A spin-6 Bose gas with collision energies 1, 1, 3, 0, 5, 6, 5: bounds for all particle numbers

N bosons of spin f = 6 share one spatial mode, so each has 13 states. With n_F the number of pairs of total spin F = 0, 2, 4, 6, 8, 10, 12,
H = n₀ + n₂ + 3 n₄ + 5 n₈ + 6 n₁₀ + 5 n₁₂.
Bound the ground-state energy E_N for every N, and the energy per pair e = lim 2E_N/N².

Bounds are rounded outwards (lower ones down, upper ones up), and the certificate's constant and x_F terms down. Gaps and percentages come from the printed numbers.

The energy per pair is linear in the fractions x_F of pairs with each F, and any condensate bounds it from above. In one Zeeman state the x_F are squared Clebsch–Gordan coefficients, and the energies are about 5 for |6⟩, 5.478 for |5⟩, 5.252 for |4⟩, 3.900 for |3⟩, 4.065 for |2⟩, 3.759 for |1⟩ and 3.695 for |0⟩. The lowest has x = (1/13, 14/143, 252/2431, 400/3553, 350/2717, 15876/96577, 30492/96577). Among all superpositions of two Zeeman states, the following have the two lowest interior minima. The state √p |6⟩ + √(1 − p) |−3⟩ has at most 5 p² + 3.8996 (1 − p)² + 4.1239 p(1 − p), which is at most 3.193 at p = 0.385. The state √p |6⟩ + √(1 − p) |−6⟩ has at most 5 p² + 5 (1 − p)² + 3.0685 p(1 − p), which is at most 3.268 at p = 1/2. Varying all 13 amplitudes gives e ≤ 3.157, with x ≈ (0, 0.001, 0.106, 0.337, 0.195, 0.057, 0.304).

For k = 1, …, 12, the rank-k multipole's square, N + 2 Σ R_k(F) n_F with the 6j symbol R_k(F) = 13{6 6 F; 6 6 k}, isn't negative. So G_k = Σ R_k(F) x_F ≥ −1/(N − 1), which tends to 0. Minimizing over the x_F under such conditions bounds e from below. Start from e ≥ 0 at x₆ = 1, and each time impose the violated one that gains most. Only the closest runners-up are named, and bounds come from the unrounded minima.
1. G₁ = (−42 x₀ − 39 x₂ − 32 x₄ − 21 x₆ − 6 x₈ + 13 x₁₀ + 36 x₁₂)/42 is −0.5 there. Imposing G₁ ≥ 0 gives e ≥ 1.842, at x₆ = 12/19 and x₁₂ = 7/19. In its place, G₅ (which was −0.17) would give 0.840, G₈ (which was −0.33) would give 0.248 and G₄ (which was −0.27) would give 0.210.
2. G₅ = (−5236 x₀ − 578 x₂ + 2320 x₄ − 903 x₆ − 930 x₈ + 1749 x₁₀ + 484 x₁₂)/5236 is −0.0749 there. Imposing G₅ ≥ 0 gives e ≥ 2.287, at x₄ = 21/187, x₆ = 104/209 and x₁₂ = 126/323. In its place, G₈ (which was −0.21) would give 2.249, G₇ (which was −0.044) would give 2.097 and G₄ (which was −0.092) would give 2.023.
3. G₈ = (49742 x₀ − 23902 x₂ + 17461 x₄ − 16485 x₆ + 18657 x₈ + 6193 x₁₀ + 121 x₁₂)/49742 is −0.125 there. Imposing G₈ ≥ 0 gives e ≥ 2.681, at x₀ ≈ 0.055, x₄ ≈ 0.172, x₆ ≈ 0.351 and x₁₂ ≈ 0.422. In its place, G₄ (which was −0.093) would give 2.491.
4. G₇ = (−106590 x₀ + 36822 x₂ − 6935 x₄ − 8145 x₆ + 8145 x₈ + 29425 x₁₀ + 1089 x₁₂)/106590 is −0.089 there. Imposing G₇ ≥ 0 gives e ≥ 3.117, at x₄ ≈ 0.1037, x₆ ≈ 0.3463, x₈ ≈ 0.1881, x₁₀ ≈ 0.0569 and x₁₂ ≈ 0.3050. In its place, G₉ (which was −0.057) would give 2.839.
5. G₄ = (47124 x₀ + 17136 x₂ − 17297 x₄ − 12600 x₆ + 16542 x₈ − 1584 x₁₀ + 9801 x₁₂)/47124 is −0.0031 there. Imposing G₄ ≥ 0 gives e ≥ 3.118, at x₂ ≈ 0.004, x₄ ≈ 0.106, x₆ ≈ 0.341, x₈ ≈ 0.188, x₁₀ ≈ 0.051 and x₁₂ ≈ 0.310.
All 12 now hold. As Σ x_F = 1,
x₀ + x₂ + 3 x₄ + 5 x₈ + 6 x₁₀ + 5 x₁₂ ≥ 3.1185 + 1.988 G₁ + 0.5329 G₅ + 4.629 G₈ + 5.511 G₇ + 0.2916 G₄ + 0.9928 x₀,
so for every N, 3.1185 N(N − 1) − 12.9525 N ≤ 2E_N ≤ 3.157 N(N − 1). This certificate is rounded.

Unrounded, the best condensate has, for k ≤ 8, G₁ ≈ 4.0×10⁻⁵, G₂ ≈ 0.071, G₃ ≈ 0.29, G₄ ≈ 0.0014, G₅ ≈ 0.0013, G₆ ≈ 0.065, G₇ ≈ 0.0017, G₈ ≈ 0.0059. With its energy rounded up to 3.157, the excess of 0.0385 over 3.1185 comes from the certificate's terms (multiplier times value in the unrounded state), led by 4.629·0.00586 for G₈ (70%) and 5.511·0.00170 for G₇ (24%). The other 6% is rounding and smaller terms.

Any q of the bosons have at least the q-particle ground energy, so that energy per pair also bounds e. It can be taken for the plain H, or after subtracting the best multiples of the G_k.
q | levels | e ≥, plain | e ≥, with G_k | gap | time
2 | 7 | 0.000 | 3.118 | 4.3% | 2 ms
3 | 25 | 0.000 | 3.118 | 4.3% | 0.2 s
4 | 86 | 1.595 | 3.118 | 4.3% | 0.5 s
6 | 676 | 1.921 | 3.118 | 4.3% | 1 s
Gaps are shares of 369/91 − 3.157, the gain over the mean pair energy. So 3.118 ≤ e ≤ 3.157. With the energy capped at that upper bound, the linear program proves that the optimal condensate has x₀ ≤ 0.039 and a spin per boson, √(42 G₁), of at most 0.89.

At finite N, the bounds on E_N are:
N | ≥ (same certificate) | ≥ (linear program at this N) | ≤ (diagonalization) | ≤ (condensate)
4 | −7.2 | 3.6 | 9.6 | 19.0
5 | −1.2 | 9.5 | 19.2 | 31.6
6 | 7.9 | 18.2 | 28.9 | 47.4
8 | 35.5 | 43.0 | 67.2 | 88.4
9 | 53.9 | 60.5 | 86.4 | 113.7